He⁺ in a three-quarter ball: Temple and Lehmann bounds

In atomic units, H = −½∇² − 2/r acts in the 3D continuum region r < 1.5, 0 < φ < 3π/2, with ψ = 0 at r = 1.5 and ψ = 0 on the flat part of the boundary. The wave function is regular at r = 0. Enclose E, the second level with the angular factor (sin θ)^(2/3) sin(2φ/3). Levels are counted within that sector.

Bounds, including intermediate ones, are rounded outwards (lower ones down, upper ones up). Gaps and percentages come from the printed numbers.

If E < ρ ≤ E₃, the third level, then (H − E)(H − ρ) ≥ 0. That gives Temple's E ≥ ⟨H⟩ − variance/(ρ − ⟨H⟩) whenever ⟨H⟩ < ρ. Removing the wall at r = 1.5 lowers every level, to the Coulomb level n = 2/3 + 3 = 11/3, so E₃ ≥ −2²/(2·(11/3)²) ≥ −0.1488. A share 0.17 of the kinetic energy holds −2/r above its level n = 5/3, −0.72/0.17. The other 0.83 sees the empty cavity, whose third level exceeds 24.12, so E₃ ≥ 0.83·24.12 − 0.72/0.17 ≥ 15.78. The tangent 2/r ≤ (115/288)/r² + 288/115 turns the empty cavity's Bessel order 7/6 into 3/4. That function's third positive zero exceeds 9.801, so E₃ ≥ 9.801²/4.5 − 288/115 ≥ 18.84. Rounding down, take ρ = 18.

The angular factor is an eigenfunction of the angular Laplacian with eigenvalue −10/9. Put r = 1.5x and write the radial function as r^(2/3) f(x). On 0 < x < 1,
  Hf = [−6x f″ − 20f′ − 36f]/(27x).
The measure is x^(10/3) dx, and f needs f(1) = 0. The first three basis functions are
  f₁ = 1 − x,  Hf₁ = −(16/27)/x + 4/3
  f₂ = x − x²,  Hf₂ = −(20/27)/x + 16/27 + (4/3)x
  f₃ = x² − x³,  Hf₃ = −52/27 + (20/9)x + (4/3)x²
i, j | ⟨fᵢ, fⱼ⟩ | ⟨fᵢ, Hfⱼ⟩ | ⟨Hfᵢ, Hfⱼ⟩
1, 1 | 27/1976 | 1/60 | 9584/110565
1, 2 | 27/3344 | 41/2964 | 1019/8505
2, 2 | 27/5225 | 463/32604 | 73096/420147
1, 3 | 27/5225 | 7/627 | 40217/300105
2, 3 | 27/7700 | 793/62700 | 6950/34749
3, 3 | 27/10850 | 1321/109725 | 306314/1269675

The 2×2 secular equation ε² − 10.48534ε + 8.370832 ≈ 0 has roots 0.87063 and 9.6148 (rounded up), so E ≤ 9.6148. Lehmann's vector, which maximizes the Temple bound, is near
  f = f₁ − 2f₂ = 1 − 3x + 2x²,
  Hf = (8/9)/x + 4/27 − (8/3)x,
with ⟨H⟩ = 29570/3321 ≈ 8.9039 and variance 69.624. Subtracting 69.624/9.0961 ≈ 7.6543 gives E ≥ 1.24.
The 3×3 secular equation ε³ − 34.0646ε² + 236.869ε − 180.639 ≈ 0 has roots 0.86827, 8.3852 and 24.812 (rounded up), so E ≤ 8.3852. Lehmann's vector is near
  f = 10f₁ − 27f₂ + 15f₃ = 10 − 37x + 42x² − 15x³,
  Hf = (380/27)/x − 284/9 − (8/3)x + 20x²,
with ⟨H⟩ ≈ 8.3789 and variance 5.504. Subtracting 5.504/9.621 ≈ 0.5721 gives E ≥ 7.806.

More polynomials close the gap, which is given relative to Δ = E₃ − E ≈ 12.0:
functions | Ritz upper | Temple with Ritz's vector | Lehmann lower | gap/Δ | seconds
2 | 9.7 | 1.1 | 1.2 | 0.71 | 0.004
3 | 8.39 | 7.78 | 7.83 | 0.047 | 0.003
4 | 8.28 | 7.94 | 8.17 | 0.0092 | 0.003
5 | 8.2478 | 8.2411 | 8.2443 | 2.9e-4 | 0.005
7 | 8.2472492 | 8.2472362 | 8.2472419 | 6.1e-7 | 0.008
9 | 8.2472487761 | 8.2472487685 | 8.2472487720 | 3.4e-10 | 0.01

The lower bound that each floor gives, with three functions (the last is min Hψ/ψ for a polynomial with two nodes):
floor | ρ | Lehmann
free atom | −0.1488 | no bound
shared kinetic energy | 15.78 | 7.661
inverse-square tangent | 18.84 | 7.876
local energy | 20.2 | 7.936
At ρ = 18, raising the lower bound from 7.83 to 8.2472487720 closes 75% of the 3-function gap.

Local-energy bounds on the same level with ∂ψ/∂r = −σψ at r = 1.5:
σ | lower | upper
0 | 3.491 | 3.492
0.7 | 4.014 | 4.015
7 | 6.608 | 6.609
∞ (ψ = 0) | 8.247 | 8.248